Bottom of the lowest band, from local energies, in a body-centred cubic lattice with space group I4̄3d

A particle in the infinite continuum has H = −∇² + V, where

V = −20 C₁
C₁ = cos 3x cos 2y sin z − sin 3x cos y cos 2z + cyclic

Lengths are in units of a/2π and energies of (2πħ/a)²/2m, for a cube of side a. Reciprocal vectors G = (h, j, l) have integer entries with h + j + l even, and |G|² = h² + j² + l². Bound the least energy E₀, which is measured from V's mean. “+ cyclic” adds the two images, under x → y → z → x, of all the terms before it in its sum.

Bounds are rounded outwards (lower ones down, upper ones up). Percentages come from the printed numbers.

Term by term V ≥ −(20×6) = −120, and subdividing the cell proves V ≥ v = −43.6. To improve on E₀ ≥ −43.6, write H = (∇ + ∇S)†·(∇ + ∇S) + ε, with S real and periodic. Here ε = V + ∇²S − |∇S|² is the local energy of exp(−S). The first term is nonnegative and annihilates exp(−S), so min ε ≤ E₀ ≤ max ε (Barta).

Build S from C₁. Each symmetrized wave C below has −∇²C = tC, so its coefficient in ∇Cᵢ·∇Cⱼ is that in CᵢCⱼ times (tᵢ + tⱼ − t)/2.

wave | t | size at most
C₁ | 14 | 6
C₂ = sin 2x cos y sin z + cyclic | 6 | 3
C₃ = cos(2x + 2y) + cos(2x − 2y) + cyclic | 8 | 6
C₄ = sin 3x sin 2y cos z − cos 3x sin y sin 2z + cyclic | 14 | 6
C₅ = cos 4x + cos 4y + cos 4z | 16 | 3
C₆ = cos 4x cos 2y − cos 4x cos 2z + cyclic | 20 | 6
C₇ = cos 4x cos 2y cos 2z + cyclic | 24 | 3
C₈ = sin 4x cos 3y sin z + sin 4x cos y sin 3z + cyclic | 26 | 6
C₉ = cos(4x + 4y) + cos(4x − 4y) + cyclic | 32 | 6
C₁₀ = sin 6x cos y sin z + cyclic | 38 | 3
C₁₁ = cos 5x sin 3y sin 2z − sin 5x sin 2y cos 3z + cyclic | 38 | 6
C₁₂ = cos 6x cos 2y + cos 6x cos 2z + cyclic | 40 | 6
C₁₃ = sin 5x sin 4y cos z − cos 5x sin y sin 4z + cyclic | 42 | 6
C₁₄ = sin 6x cos 3y sin z − sin 6x cos y sin 3z + cyclic | 46 | 6
C₁₅ = cos 4x cos 4y cos 4z | 48 | 1
C₁₆ = sin 5x sin 4y cos 3z + cos 5x sin 3y sin 4z + cyclic | 50 | 6
C₁₇ = cos 6x cos 4y − cos 6x cos 4z + cyclic | 52 | 6
C₁₈ = sin 6x cos 3y sin 3z + cyclic | 54 | 3
C₁₉ = cos 5x sin 5y sin 2z + cyclic | 54 | 3
C₂₀ = cos 6x cos 4y cos 2z + cos 6x cos 2y cos 4z + cyclic | 56 | 6

C₁² = 3/4 + (1/4) C₂ − (1/8) C₃ − (1/4) C₄ + (1/4) C₅ + (1/8) C₆ − (1/4) C₇ + (1/4) C₈ + (1/8) C₉ + (1/4) C₁₀ − (1/4) C₁₁ − (1/8) C₁₂ + (1/4) C₁₃ + (1/4) C₁₄ + (3/4) C₁₅ + (1/4) C₁₆ + (1/8) C₁₇ − (1/4) C₁₈ − (1/4) C₁₉ − (1/8) C₂₀, so |∇C₁|² = 21/2 + (11/4) C₂ − (5/4) C₃ − (7/4) C₄ + (3/2) C₅ + (1/2) C₆ − (1/2) C₇ + (1/4) C₈ − (1/4) C₉ − (5/4) C₁₀ + (5/4) C₁₁ + (3/4) C₁₂ − (7/4) C₁₃ − (9/4) C₁₄ − (15/2) C₁₅ − (11/4) C₁₆ − (3/2) C₁₇ + (13/4) C₁₈ + (13/4) C₁₉ + (7/4) C₂₀

For S = s₁C₁, ε has mean −10.5 s₁², and its terms include C₁ times −20 − 14 s₁.

The coefficient −10/7 would make ∇²S cancel V. Tuned for a term-by-term estimate, S = −0.28 C₁ gives
ε = −0.8232 − 16.08 C₁ − 0.2156 C₂ + 0.098 C₃ + 0.1372 C₄ − 0.1176 C₅ − 0.0392 C₆ + 0.0392 C₇ − 0.0196 C₈ + 0.0196 C₉ + 0.098 C₁₀ − 0.098 C₁₁ − 0.0588 C₁₂ + 0.1372 C₁₃ + 0.1764 C₁₄ + 0.588 C₁₅ + 0.2156 C₁₆ + 0.1176 C₁₇ − 0.2548 C₁₈ − 0.2548 C₁₉ − 0.1372 C₂₀.
The waves add up to at most 107.54 in size, so E₀ ≥ −108.4, which is no better than v.

Tuned for the true minimum, S = −0.7 C₁ gives
ε = −5.145 − 10.2 C₁ − 1.3475 C₂ + 0.6125 C₃ + 0.8575 C₄ − 0.735 C₅ − 0.245 C₆ + 0.245 C₇ − 0.1225 C₈ + 0.1225 C₉ + 0.6125 C₁₀ − 0.6125 C₁₁ − 0.3675 C₁₂ + 0.8575 C₁₃ + 1.1025 C₁₄ + 3.675 C₁₅ + 1.3475 C₁₆ + 0.735 C₁₇ − 1.5925 C₁₈ − 1.5925 C₁₉ − 0.8575 C₂₀.
At (0, 0, π/2), ε ≈ −22.4, and subdivision proves −23.8 ≤ ε ≤ 23 everywhere.

Since min ε is concave in S, it can be maximized numerically, and then proved by subdivision. The listed waves join S in order of their terms' sizes in the last ε above. The shortfall is measured from the upper end of −17.75 ≤ E₀ ≤ −17.74, which Ritz's method and a Schur complement give in 512 fully symmetric functions (the ground state is positive, so it has that symmetry).

waves in S | rounded coefficient of C₁ | E₀ ≥ | relative shortfall | time
C₁ | −0.70 | −23.71 | 34% | 0.5 s
+ C₁₄, C₁₆ | −0.75 | −23.00 | 30% | 0.8 s
+ C₄, C₁₃, C₂₀ | −0.85 | −21.73 | 22% | 1.0 s
+ C₂, C₃, C₁₇, C₁₈, C₁₉ | −0.88 | −21.24 | 20% | 1.1 s
+ C₅, C₆, C₇, C₈, C₉, C₁₀, C₁₁, C₁₂, C₁₅ | −0.83 | −20.04 | 13% | 1.6 s

Add one wave to C₁ and optimize again, for six of the 19 others, leaving out one that converges poorly. C₁₄ with a rounded coefficient of 0.011 gives E₀ ≥ −23.49 (removing 3.7% of the shortfall), C₁₆ with 0.013 gives −23.46 (4.2%) and C₁₈ with −0.010 gives −23.38 (5.5%). C₄ and C₂₀ each remove little or nothing.

Second-order perturbation theory gives −20²×(3/4)/14 ≈ −21.43, which is provably too low, by about 21% of |E₀|.